A donor in a parabolic well and a parallel magnetic field

The confinement has ω_x = 0.5, and B = 0.5 lies along z. In effective atomic units and without spin, H = ½(p + A)² + 0.125x² − 1/r, with A = (0, ½x, 0). Enclose E, the lowest level with odd parity under (x, y) → (−x, −y) and even parity under z → −z, in the 3D continuum.

Bounds, including intermediate ones, are rounded outwards (lower ones down, upper ones up). Gaps and percentages come from the printed numbers.

Expanded, H = H₀ − 1/r with H₀ = ½p² + 0.25x² + ½x p_y. Its normal modes have Ω⁴ − 0.5Ω² = 0, or Ω = 0 and 0.7071, and motion along z is free. So its spectrum in the sector starts at E₀ ≈ 0.3536.

By the diamagnetic inequality, 0.47(p + A)² − 1/r ≥ −0.5/0.94. The rest of H is at least 0.0630, so E ≥ −0.4690. Giving 0.245p² to the attraction puts its level n = 2 at −0.125/0.49. Then H₀ − 0.245p² has Ω⁴ − 0.255Ω² = 0, or Ω = 0 and 0.50498, so it's at least 0.2524. Together, E ≥ −0.0028. From above, the trial function r e^(−λr) with nℓ, m = 2p, −1 has ⟨H⟩ = 0.5λ² − 0.5λ − 0.25 + 0.75/λ², and λ = 1.3 gives E ≤ 0.3888.

To prove E ≥ ε, show that H − ε has no negative eigenvalue. For a share t of the kinetic energy, write H − ε = [t(p² + λ²)/2 − 1/r] + W. The bracket is diagonal in the Sturmians, which are Coulomb functions with the common exponent λ and ⟨1/r⟩ = 1. Its entries are tλn − 1, with n = radial nodes + ℓ + 1, so only the first few are negative. If W ≥ 0, then W ≥ WP(PWP)⁻¹PW for any projector P (Aronszajn), and with P on a few Sturmians that leaves a finite matrix.

Now P takes all Sturmians with n ≤ N. The upper bound is Rayleigh–Ritz's in the same shells, with its own λ, and both are checked in interval arithmetic.
N | functions | λ | t | lower | upper | gap/binding | seconds, given λ
2 | 2 | 0.95 | 0.5 | 0.024 | 0.28 | 0.97 | 0.02
3 | 4 | 0.9 | 0.5 | 0.047 | 0.22 | 0.66 | 0.02
4 | 10 | 0.9 | 0.48 | 0.060 | 0.138 | 0.30 | 0.03
6 | 28 | 0.9 | 0.46 | 0.073 | 0.103 | 0.11 | 0.03
8 | 60 | 0.9 | 0.45 | 0.079 | 0.0946 | 0.059 | 0.05
11 | 140 | 0.9 | 0.44 | 0.0856 | 0.0916 | 0.023 | 0.1
15 | 336 | 2 | 0.12 | 0.08986 | 0.09059 | 0.0028 | 0.7
17 | 480 | 2 | 0.12 | 0.09025 | 0.09052 | 0.0010 | 1
With E₀ ≈ 0.353553, the binding energy obeys 0.26303 ≤ E₀ − E ≤ 0.26331, and relative gaps use its lower end. The earlier lower bounds fall short of the best upper one by 213% (diamagnetic inequality) and 35% (shared kinetic energy). For a host like CdTe (mass 0.1, permittivity 10) the energy unit is 27.2 meV, so this level lies about 7.15 meV below E₀ at 11.8 T.

Keeping only the lowest angular momenta, at N = 11 and the same λ, with t searched afresh:
max ℓ | its weight in ψ at N = 17 (uncertified) | lower | upper
1 | 0.8928 | 0.055 | 0.189
3 | 0.0866 | 0.077 | 0.119
5 | 0.0159 | 0.0839 | 0.0997
7 | 0.0035 | 0.0856 | 0.0935

The best Ritz function's moments (uncertified), with the first trial's in brackets, are ⟨1/r⟩ ≈ 0.435 (0.650), ⟨x²⟩ ≈ 0.989 (1.78), ⟨y²⟩ ≈ 5.59 (1.78), ⟨z²⟩ ≈ 2.70 (0.888) and ⟨L_z⟩ ≈ −0.252 (−1.00).

Other levels, bounded the same way:
sector | level | lower | upper | level − E ≥ | ≤
even m, even in z | 1 | −0.37180 | −0.37179 | −0.46232 | −0.46204
even m, odd in z | 1 | 0.1453 | 0.1475 | 0.0547 | 0.0573

Varying B:
B | E₀ | binding at least | at most
0.175 | 0.2649 | 0.19681 | 0.19732
0.35 | 0.3052 | 0.22912 | 0.22985
0.5 | 0.3536 | 0.26303 | 0.26331
0.7 | 0.4301 | 0.30906 | 0.31000